An organic radical with 6 nuclei, in a field

An electron spin 1/2 has H = 60 Sᶻ + Σ A S·I (model values, MHz) with 2 × ¹H (I = 1/2, A = 30), 2 × ¹⁴N (I = 1, A = 12) and 2 × ¹H (I = 1/2, A = 5). Bound the lowest energy E at M = Sᶻ + Σ Iᶻ = −5/2 and −1/2.

Bounds are rounded outwards (lower ones down, upper ones up), and the pieces' minima and the coefficients in Hψ/ψ are rounded down. Gains and percentages come from the printed bounds.

A star of bonds has no sign problem, so by Perron–Frobenius each group's total spin K is maximal in the lowest state, K = (1, 2, 1). Give each a piece A S·K + βSᶻ − μm, with m = Sᶻ + Kᶻ. These sum to H − μM if Σβ = 60 + 2μ, and then E ≥ μM + the sum of their minima. Their lower Breit–Rabi levels are −A/4 − μm − ½√(A²(K+½)² + 2Aβm + β²), or AK/2 ± β/2 − μm in the stretched states m = ±(K+½). With μ = 0, β = (40, 13, 7) gives E ≥ −42.232 − 22.603 − 7.172 = −72.007 at every M.

Barta's bound is E ≥ min Hψ/ψ for any ψ > 0, with the off-diagonal elements made negative. View a group as 2K qubits with n up, and take ψ = Π zⁿ. To the diagonal energy, flip-flops add −Σ|A|z(2K − n)/2 with the electron up, and −Σ|A|n/(2z) with it down.

M = −5/2. The basis state Sᶻ = −1/2, Kᶻ = (1, −2, −1) gives E ≤ −(60 + 30×1 − 12×2 − 5×1)/2 = −30.5. With μ = −7 the minima are:
  A = 30, β = 22.8, at m = −1/2: −7.5 − 3.5 − ½√(45² − 684 + 22.8²) ≥ −32.569
  A = 12, β = 22.4, at m = −3/2: −3 − 10.5 − ½√(30² − 806.4 + 22.4²) ≥ −25.700
  A = 5, β = 0.8, at m = −3/2 (stretched): 2.5 − 0.4 − 10.5 ≥ −8.400
So E ≥ −32.569 − 25.700 − 8.400 + 17.5 = −49.169. With z = (1.51, 0.317, 0.112), Hψ/ψ is at least:
  electron up, Σn = 1: −52.968 + 37.65n₁ + 7.902n₂ + 2.78n₃, least at (0, 0, 1): −50.188
  electron down, Σn = 2: −0.5 − 24.934n₁ − 24.928n₂ − 24.822n₃, least at (2, 0, 0): −50.368
So E ≥ −50.368 by Barta. Diagonalizing 9 states certifies [−41.7252, −41.7251], with ⟨Kᶻ⟩ ≈ (0.40, −1.64, −0.98).

M = −1/2. The basis state Sᶻ = −1/2, Kᶻ = (1, 0, −1) gives E ≤ −(60 + 30×1 − 5×1)/2 = −42.5. With μ = −5 the minima are:
  A = 30, β = 17, at m = 1/2: −7.5 + 2.5 − ½√(45² + 510 + 17²) ≥ −31.571
  A = 12, β = 28, at m = −1/2: −3 − 2.5 − ½√(30² − 336 + 28²) ≥ −23.858
  A = 5, β = 5, at m = −3/2 (stretched): 2.5 − 2.5 − 7.5 ≥ −7.500
So E ≥ −31.571 − 23.858 − 7.500 + 2.5 = −60.429. With z = (1.8, 1.4, 1), Hψ/ψ is at least:
  electron up, Σn = 3: −92.1 + 42n₁ + 14.4n₂ + 5n₃, least at (0, 1, 2): −67.7
  electron down, Σn = 4: −0.5 − 23.334n₁ − 10.286n₂ − 5n₃, least at (2, 2, 0): −67.74
So E ≥ −67.74 by Barta. Diagonalizing 17 states certifies [−52.536, −52.535], with ⟨Kᶻ⟩ ≈ (0.72, 0.07, −0.92).

Each bound's distance from the upper end of E's enclosure, relative to that end's gain below the basis state. The last two bounds optimize a log ψ that is quadratic in the n's:
M | gain | pieces | Barta | quadratic, lower | quadratic, upper
−5/2 | 11.2251 | 66% | 77% | −41.7252 (<0.01%) | −41.7251 (<0.01%)
−1/2 | 10.035 | 79% | 152% | −53.53 (9.9%) | −52.509 (0.26%)